Density-matrix bounds for mercaptosilylene (HSiSH) as it twists about Si–S, (6e, 6o)

The model geometry is planar Cs, with these bond lengths in Å: Si–S 2.13; Si–H1 1.53; S–H2 1.35. Angles: H1–Si–S 89°, H2–S–Si 98°. Dihedral: H1–Si–S–H2 180°. From there the two halves turn rigidly about Si–S, until the dihedral H1–Si–S–H2 is θ = 0°, 30°, 60°, 90°, 120°, 150° and 180°. At each point H is the Coulomb Hamiltonian of 6 electrons in the 6 natural orbitals of a singlet CASSCF/cc-pVDZ solution, with 13 inner orbitals kept full. This finite model is defined by its integrals in double precision, and its lower bounds say nothing about the continuum.

Orbitals at 180° (main atomic weights):
1: σ(Si–S); S 3p 66%, Si 3p 17%
2: σ(Si–H1); H1 1s 54%, Si 3p 29%
3: on Si; Si 3s 55%, Si 3p 41%
4: Si 3pπ
5: σ*(Si–H1); Si 3p 59%, H1 1s 28%
6: σ*(Si–S, Si–H1); Si 3p 35%, H1 1s 15%, Si 3s 13%, non-valence 21%

E(θ) is H's lowest singlet eigenvalue, in millihartree (mEh) from −687.611 hartree. The correlation energy will mean its depth below the restricted Hartree–Fock solution of H that is reached from Φ, the closed-shell determinant of these orbitals with most weight in that state. How do the lower bounds hold up along this path, and do MP2 or coupled cluster fall below them?

Energy bounds are rounded outwards (lower ones down, upper ones up), and MP2, CCSD and CCSD(T) energies towards E. The bounds' gaps, and the percentages that follow, come from the printed numbers.

⟨H⟩ is linear in the one- and two-electron density matrices (the moments), so its minimum under conditions that every state obeys is a lower bound, here certified in interval arithmetic. The minimizing moments are called the optimum. With annihilators a, occupations n = a†a and their total N, ⟨B†B⟩ ≥ 0 for any linear combination B of monomials aa (D), a†a† (Q) or a†a (G). For aaa (T1) or a†aa (T2), the three-electron terms cancel in ⟨B†B + BB†⟩ ≥ 0. The moments are spin-invariant, and obey the sum rules ⟨X(N − 6)⟩ = ⟨XS_z⟩ = 0 for X = 1 or a†a.

Full CI gives the trial state Ψ, which is numerically exact, so the gaps below are the lower bounds' own slack.
θ | natural occupations | weight of Φ | correlation energy | E ≤
0° | 2.00 1.98 1.91 0.06 0.04 0.01 | 0.95 | 43.3 | −37.472
30° | 2.00 1.98 1.91 0.06 0.03 0.02 | 0.94 | 43.8 | −32.855
60° | 2.00 1.98 1.91 0.07 0.03 0.02 | 0.94 | 44.9 | −20.844
90° | 2.00 1.98 1.90 0.08 0.03 0.02 | 0.94 | 45.6 | −12.179
120° | 2.00 1.98 1.91 0.07 0.03 0.02 | 0.94 | 44.8 | −20.751
150° | 2.00 1.98 1.91 0.06 0.03 0.02 | 0.94 | 43.6 | −36.134
180° | 2.00 1.98 1.92 0.06 0.03 0.02 | 0.95 | 43.0 | −42.854

Lower bounds, with each gap as a share of the correlation energy:
θ | DQ | DQG | DQG+T1 | DQG+T1+T2
0° | −58.2 (48%) | −39.90 (5.6%) | −37.937 (1.1%) | −37.483 (0.025%)
30° | −58.3 (58%) | −35.64 (6.4%) | −33.378 (1.2%) | −32.869 (0.032%)
60° | −48.0 (60%) | −23.86 (6.7%) | −21.425 (1.3%) | −20.861 (0.038%)
90° | −38.2 (57%) | −15.07 (6.3%) | −12.734 (1.2%) | −12.194 (0.033%)
120° | −46.7 (58%) | −23.65 (6.5%) | −21.314 (1.3%) | −20.766 (0.033%)
150° | −60.6 (56%) | −38.85 (6.2%) | −36.656 (1.2%) | −36.148 (0.032%)
180° | −64.5 (50%) | −45.34 (5.8%) | −43.332 (1.1%) | −42.865 (0.026%)
mean seconds | 0.07 | 0.1 | 0.3 | 1.6

Next is the DQG optimum, uncertified. An eigenvalue is the least value of a condition's mean square over B with coefficients of norm 1 (– if above −10⁻⁵).
θ | DQG gap | largest difference from Ψ's occupations | T1 eigenvalue | T2 eigenvalue | gap closed by T1
0° | 2.428 | 0.0066 | −0.0026 | −0.0041 | 81%
30° | 2.785 | 0.0060 | −0.0033 | −0.0051 | 81%
60° | 3.016 | 0.0073 | −0.0036 | −0.0057 | 81%
90° | 2.891 | 0.0091 | −0.0032 | −0.0052 | 81%
120° | 2.899 | 0.0076 | −0.0034 | −0.0053 | 81%
150° | 2.716 | 0.0066 | −0.0032 | −0.0047 | 81%
180° | 2.486 | 0.0070 | −0.0027 | −0.0040 | 81%

At 60°, where the DQG gap is largest in mEh, Ψ has the leading weights |222000⟩ 0.941, |220200⟩ 0.035, |220020⟩ 0.0066 (digits are occupations of that point's natural orbitals, in order). The DQG optimum violates T2, for example on orbitals 2 [σ(Si–H1)], 3 [on Si], 5 [σ*(Si–H1)] and 6 [σ*(Si–S, Si–H1)]. Take B₁ = a†₅↓a₃↑a₂↑, B₂ = a†₃↓a₅↑a₂↑ and B₃ = a†₃↓a₆↑a₂↑ (braces are anticommutators).
rounded mean of | Ψ | DQG
{B₁†, B₁} = n₂↑n₃↑(1−n₅↓) + (1−n₂↑)(1−n₃↑)n₅↓ = n₅↓ + n₂↑n₃↑ − n₂↑n₅↓ − n₃↑n₅↓ | 0.9421 | 0.9449
{B₂†, B₂} = n₂↑(1−n₃↓)n₅↑ + (1−n₂↑)n₃↓(1−n₅↑) | 0.0111 | 0.0106
{B₃†, B₃} = n₂↑(1−n₃↓)n₆↑ + (1−n₂↑)n₃↓(1−n₆↑) | 0.0089 | 0.0063
{B₁†, B₂} = −[n₂↑ + (1−n₂↑)]a†₃↑a†₃↓a₅↓a₅↑ = −a†₃↑a†₃↓a₅↓a₅↑ | 0.0793 | 0.0917
{B₁†, B₃} = [n₂↑ + (1−n₂↑)]a†₃↑a†₃↓a₆↑a₅↓ = a†₃↑a†₃↓a₆↑a₅↓ | 0.0343 | 0.0324
{B₂†, B₃} = [n₂↑(1−n₃↓) − (1−n₂↑)n₃↓]a†₅↑a₆↑ = (n₂↑ − n₃↓)a†₅↑a₆↑ | 0.0082 | 0.0077
For B = B₁ − 10B₂ + 7B₃, the last column gives ⟨B†B + BB†⟩ = 0.9449 + 100×0.0106 + 49×0.0063 − 20×0.0917 + 14×0.0324 − 140×0.0077 = −0.1448, against 0.2344 in Ψ. Alone, this 3×3 block gives E ≥ −23.78, closing 2.7% of the gap.

That optimum also violates T1, for example on orbitals 2 [σ(Si–H1)], 4 [Si 3p], 5 [σ*(Si–H1)] and 6 [σ*(Si–S, Si–H1)]. Take B₁ = a₆↑a₄↑a₂↓ and B₂ = a₅↑a₄↑a₂↓.
rounded mean of | Ψ | DQG
{B₁†, B₁} = n₂↓n₄↑n₆↑ + (1−n₂↓)(1−n₄↑)(1−n₆↑) = 1 − n₂↓ − n₄↑ − n₆↑ + n₂↓n₄↑ + n₂↓n₆↑ + n₄↑n₆↑ | 0.00661 | 0.00486
{B₂†, B₂} = n₂↓n₄↑n₅↑ + (1−n₂↓)(1−n₄↑)(1−n₅↑) | 0.00366 | 0.00248
{B₁†, B₂} = [n₂↓n₄↑ − (1−n₂↓)(1−n₄↑)]a†₆↑a₅↑ = −(1 − n₂↓ − n₄↑)a†₆↑a₅↑ | 0.00439 | 0.00405
In the last column the cross term's size exceeds the Cauchy–Schwarz limit √(0.00486×0.00248) = 0.00347. For B = B₁ − B₂, ⟨B†B + BB†⟩ = 0.00486 + 0.00248 − 2×0.00405 = −0.00076, against 0.00149 in Ψ. Alone, this 2×2 block gains next to nothing.

At 90°, Ψ has the leading weights |222000⟩ 0.938, |220200⟩ 0.038, |220020⟩ 0.0059. The DQG optimum violates T2, for example on orbitals 2 [σ(Si–H1)], 3 [on Si], 5 [σ*(Si–H1)] and 6 [σ*(Si–S, Si–H1)]. Take B₁ = a†₅↓a₃↑a₂↑, B₂ = a†₃↓a₅↑a₂↑ and B₃ = a†₃↓a₆↑a₂↑.
rounded mean of | Ψ | DQG
{B₁†, B₁} = n₂↑n₃↑(1−n₅↓) + (1−n₂↑)(1−n₃↑)n₅↓ = n₅↓ + n₂↑n₃↑ − n₂↑n₅↓ − n₃↑n₅↓ | 0.9395 | 0.9405
{B₂†, B₂} = n₂↑(1−n₃↓)n₅↑ + (1−n₂↑)n₃↓(1−n₅↑) | 0.0099 | 0.0095
{B₃†, B₃} = n₂↑(1−n₃↓)n₆↑ + (1−n₂↑)n₃↓(1−n₆↑) | 0.0089 | 0.0066
{B₁†, B₂} = −[n₂↑ + (1−n₂↑)]a†₃↑a†₃↓a₅↓a₅↑ = −a†₃↑a†₃↓a₅↓a₅↑ | 0.0749 | 0.0890
{B₁†, B₃} = [n₂↑ + (1−n₂↑)]a†₃↑a†₃↓a₆↑a₅↓ = a†₃↑a†₃↓a₆↑a₅↓ | −0.0330 | −0.0319
{B₂†, B₃} = [n₂↑(1−n₃↓) − (1−n₂↑)n₃↓]a†₅↑a₆↑ = (n₂↑ − n₃↓)a†₅↑a₆↑ | −0.0079 | −0.0075
For B = B₁ − 10B₂ − 6B₃, the last column gives ⟨B†B + BB†⟩ = 0.9405 + 100×0.0095 + 36×0.0066 − 20×0.0890 + 12×0.0319 − 120×0.0075 = −0.1691, against 0.1999 in Ψ. Alone, this 3×3 block, the better of two tried, gives E ≥ −14.96, closing 3.8% of the gap.

At 180°, Ψ has the leading weights |222000⟩ 0.946, |220200⟩ 0.029, |220020⟩ 0.0077. The DQG optimum violates T1, for example on orbitals 1 [σ(Si–S)], 3 [on Si], 4 [Si 3pπ], 5 [σ*(Si–H1)] and 6 [σ*(Si–S, Si–H1)]. Take B₁ = a₆↑a₄↑a₃↓, B₂ = a₅↑a₄↑a₁↓ and B₃ = a₅↑a₄↑a₃↓.
rounded mean of | Ψ | DQG
{B₁†, B₁} = n₃↓n₄↑n₆↑ + (1−n₃↓)(1−n₄↑)(1−n₆↑) = 1 − n₃↓ − n₄↑ − n₆↑ + n₃↓n₄↑ + n₃↓n₆↑ + n₄↑n₆↑ | 0.0097 | 0.0105
{B₂†, B₂} = n₁↓n₄↑n₅↑ + (1−n₁↓)(1−n₄↑)(1−n₅↑) | 0.0010 | 0.0017
{B₃†, B₃} = n₃↓n₄↑n₅↑ + (1−n₃↓)(1−n₄↑)(1−n₅↑) | 0.0027 | 0.0014
{B₁†, B₂} = [n₄↑ + (1−n₄↑)]a†₃↓a†₆↑a₅↑a₁↓ = a†₃↓a†₆↑a₅↑a₁↓ | 0.0005 | 0.0007
{B₁†, B₃} = [n₃↓n₄↑ − (1−n₃↓)(1−n₄↑)]a†₆↑a₅↑ = −(1 − n₃↓ − n₄↑)a†₆↑a₅↑ | −0.0041 | −0.0040
{B₂†, B₃} = [n₄↑n₅↑ − (1−n₄↑)(1−n₅↑)]a†₁↓a₃↓ = −(1 − n₄↑ − n₅↑)a†₁↓a₃↓ | −0.0008 | −0.0017
For B = B₁ + B₂ + 2B₃, the last column gives ⟨B†B + BB†⟩ = 0.0105 + 0.0017 + 4×0.0014 + 2×0.0007 − 4×0.0040 − 4×0.0017 = −0.0036, against 0.0029 in Ψ. Alone, this 3×3 block gives E ≥ −45.27, closing 2.8% of the gap.

That optimum also violates T2, for example on orbitals 2 [σ(Si–H1)], 3 [on Si], 5 [σ*(Si–H1)] and 6 [σ*(Si–S, Si–H1)]. Take B₁ = a†₅↓a₃↑a₂↑, B₂ = a†₃↓a₅↑a₂↑ and B₃ = a†₃↓a₆↑a₂↑.
rounded mean of | Ψ | DQG
{B₁†, B₁} = n₂↑n₃↑(1−n₅↓) + (1−n₂↑)(1−n₃↑)n₅↓ = n₅↓ + n₂↑n₃↑ − n₂↑n₅↓ − n₃↑n₅↓ | 0.9474 | 0.9486
{B₂†, B₂} = n₂↑(1−n₃↓)n₅↑ + (1−n₂↑)n₃↓(1−n₅↑) | 0.0124 | 0.0120
{B₃†, B₃} = n₂↑(1−n₃↓)n₆↑ + (1−n₂↑)n₃↓(1−n₆↑) | 0.0081 | 0.0061
{B₁†, B₂} = −[n₂↑ + (1−n₂↑)]a†₃↑a†₃↓a₅↓a₅↑ = −a†₃↑a†₃↓a₅↓a₅↑ | 0.0856 | 0.0960
{B₁†, B₃} = [n₂↑ + (1−n₂↑)]a†₃↑a†₃↓a₆↑a₅↓ = a†₃↑a†₃↓a₆↑a₅↓ | 0.0352 | 0.0341
{B₂†, B₃} = [n₂↑(1−n₃↓) − (1−n₂↑)n₃↓]a†₅↑a₆↑ = (n₂↑ − n₃↓)a†₅↑a₆↑ | 0.0085 | 0.0081
For B = B₁ − 10B₂ + 8B₃, the last column gives ⟨B†B + BB†⟩ = 0.9486 + 100×0.0120 + 64×0.0061 − 20×0.0960 + 16×0.0341 − 160×0.0081 = −0.1314, against 0.1970 in Ψ. Alone, this 3×3 block gives E ≥ −45.27, closing 2.8% of the gap.

MP2, CCSD (iterated from the CISD amplitudes) and CCSD(T) are floating-point values for the same H, on the restricted Hartree–Fock solution that Φ relaxes to.
θ | HOMO–LUMO gap (hartree) | MP2 | CCSD | CCSD(T)
0° | 0.50 | −19.8 | −37.380 | −37.426
30° | 0.49 | −15.0 | −32.753 | −32.804
60° | 0.47 | −2.3 | −20.723 | −20.781
90° | 0.46 | 6.8 | −12.044 | −12.106
120° | 0.47 | −2.3 | −20.633 | −20.689
150° | 0.49 | −18.4 | −36.033 | −36.083
180° | 0.50 | −25.4 | −42.759 | −42.806
All the values shown lie above the upper bounds, and so above E.

One point's lower bound and another's upper bound enclose E(90°) − E(180°), which the trial energies put at 30.675.
conditions | at least | at most | width over that
DQG | −15.07 − (−42.854) = 27.784 | −12.179 − (−45.34) = 33.161 | 18%
DQG+T1 | −12.734 − (−42.854) = 30.12 | −12.179 − (−43.332) = 31.153 | 3.4%
DQG+T1+T2 | −12.194 − (−42.854) = 30.66 | −12.179 − (−42.865) = 30.686 | 0.085%
DQG proves that 180° is the lowest of these points in this orbital space, whereas DQ cannot rule out 0°, 30°, 60°, 120° or 150°.